Bound states of a network with seven attractive vertices and one lead

The wires are AB, BD, HJ, IL, JK, LM, LN, MN of length 1; AF, BC, CE, CN, DG, EF, FK, GH, HI of length 2. A half-infinite lead starts at F. A continuous ψ has the energy ∫ψ′² + Σαψ(vertex)², with α = −2 at D, E, F, G and I; α = −1 at A and L; α = 0 at C, H and N; α = 1 at B, J, K and M. Count the levels λ = −κ² below the continuum, and bound them.

Bounds on λ and κ are rounded outwards (lower ones down, upper ones up), and for the supersolution κ coth κℓ is rounded down and κ/sinh κℓ up. Percentages and factors come from the printed bounds, and are rounded up.

For given vertex values, named after the vertices, the least energy is approached with ψ linear on the wires and nearly constant on the leads:

A²/2 + 7B²/2 + 3C²/2 − D²/2 − E² − F²/2 − G² + 2H² − I²/2 + 3J² + 5K²/2 + 2L² + 3M² + 5N²/2 − 2AB − AF − BC − 2BD − CE − CN − DG − EF − FK − GH − HI − 2HJ − 2IL − 2JK − 2LM − 2LN − 2MN
= (1/2)(A − 2B − F)² − (1/2)(D + 2B + G)² − (E + C/2 + F/2)² − (1/2)(G − 2B + H)² − (1/2)(I + H + 2L)² + 3(J − H/3 − K/3)² + (13/6)(K − 3F/13 − 2H/13)² + 3(M − L/3 − N/3)² + (11/3)(L + 3H/11 − 4N/11)² + (37/22)(N − 11C/37 + 8H/37)² + (11/2)(B − C/11 − 2F/11 − 2H/11)² + (2533/1628)(C + 259F/2533 + 28H/2533)² − (35019/32929)(F + 8578H/35019)² + (75145/35019)H².

With five negative squares, there are exactly five negative levels.

Cutting every wire at its midpoint lowers all levels, and forcing ψ = 0 at a vertex's neighbours raises the lowest. Either way, each attractive vertex is left at the centre of a star, whose κ solves one equation.

vertex | cut star | pinned star
A | κ[tanh(κ/2) + tanh(κ)] = 1, κ ≤ 0.888 | unbound: Σ1/ℓ = 3/2 ≥ 1
D, I | κ[tanh(κ/2) + tanh(κ)] = 2, κ ≤ 1.362 | κ[coth(κ) + coth(2κ)] = 2, κ ≥ 0.742
E, G | κ[2 tanh(κ)] = 2, κ ≤ 1.2 | κ[2 coth(2κ)] = 2, κ ≥ 0.957
F | κ[1 + 3 tanh(κ)] = 2, κ ≤ 0.708 | κ[1 + 3 coth(2κ)] = 2, κ ≥ 0.311
L | κ[3 tanh(κ/2)] = 1, κ ≤ 0.84 | unbound: Σ1/ℓ = 3 ≥ 1

So −1.86 ≤ λ₁ ≤ −0.915.

For given vertex values, the least energy plus κ²∫ψ² is a quadratic form. Its matrix Q has the diagonal α + κ×(leads) + Σκ coth κℓ and the off-diagonals −κ/sinh κℓ. At κ = 1.09, (κ coth κℓ, κ/sinh κℓ) is (1.367, 0.827) for ℓ = 1; (1.118, 0.250) for ℓ = 2. Rounded down and applied to (5, 8, 1, 40, 3, 1, 50, 5, 8, 2, 1, 3, 1, 1), Q gives

A: 1.485×5 − 0.827×8 − 0.250×1 = 0.559
B: 4.852×8 − 0.827×(5 + 40) − 0.250×1 = 1.351
C: 3.354×1 − 0.250×(8 + 3 + 1) = 0.354
D: 0.485×40 − 0.827×8 − 0.250×50 = 0.284
E: 0.236×3 − 0.250×(1 + 1) = 0.208
F: 2.444×1 − 0.250×(5 + 3 + 1) = 0.194
G: 0.236×50 − 0.250×(40 + 5) = 0.55
H: 3.603×5 − 0.250×(50 + 8) − 0.827×2 = 1.861
I: 0.485×8 − 0.250×5 − 0.827×3 = 0.149
J: 3.734×2 − 0.827×(5 + 1) = 2.506
K: 3.485×1 − 0.250×1 − 0.827×2 = 1.581
L: 3.101×3 − 0.827×(8 + 1 + 1) = 1.033
M: 3.734×1 − 0.827×(3 + 1) = 0.426
N: 3.852×1 − 0.250×1 − 0.827×(3 + 1) = 0.294

Such a positive vector with no negative row (a supersolution) makes Q positive semidefinite, so λ₁ ≥ −1.1881. In general Q has one negative pivot for each level below −κ². Take the pivots from A to N.

At κ = 1.082 they are 1.47, 4.37, 3.32, 0.316, 0.203, 2.05, 0.021, 0.523, 0.352, 1.96, 3.02, 0.615, 2.61, 0.755, and at 1.081 the negative one is H's −0.089, so −1.1708 ≤ λ₁ ≤ −1.1685.
At κ = 0.995 they are 1.34, 4.11, 3.08, 0.165, 0.041, 0.101, −0.546, 3.52, 0.321, 3.40, 2.58, 0.659, 2.52, 0.845, and at 0.994 the negative ones are G's −12 and N's −0.59, so −0.9901 ≤ λ₂ ≤ −0.9880.
At κ = 0.986 they are 1.33, 4.09, 3.06, 0.150, 0.024, −1.33, −0.450, 3.53, 0.308, 3.39, 3.17, 0.529, 2.23, 0.0097, and at 0.985 the negative ones are F's −1.6, G's −0.46 and N's −0.17, so −0.9722 ≤ λ₃ ≤ −0.9702.
At κ = 0.718 they are 0.970, 3.27, 2.37, −0.293, −0.446, 1.29, 0.048, 0.069, −1.93, 3.14, 2.60, 1.26, 2.66, 0.773, and at 0.717 the negative ones are D's −0.29, E's −0.45, H's −0.13 and L's −0.21, so −0.5156 ≤ λ₄ ≤ −0.5140.
At κ = 0.404 they are 0.658, 2.27, 1.72, −0.780, −0.905, 0.059, −0.953, 2.47, −0.423, 2.80, 0.165, 3.35, 2.82, 0.823, and at 0.403 the negative ones are D's −0.78, E's −0.91, G's −0.98, I's −0.42 and N's −1.7, so −0.16322 ≤ λ₅ ≤ −0.16240.

Against those upper bounds, κ² of the deepest cut stars overstates the binding energies by at most 59%, 88%, 49%, a factor of 2.9 and a factor of 4.9, and the supersolution, with κ set just above the numerical ground state's, overstates the first by at most 1.7%.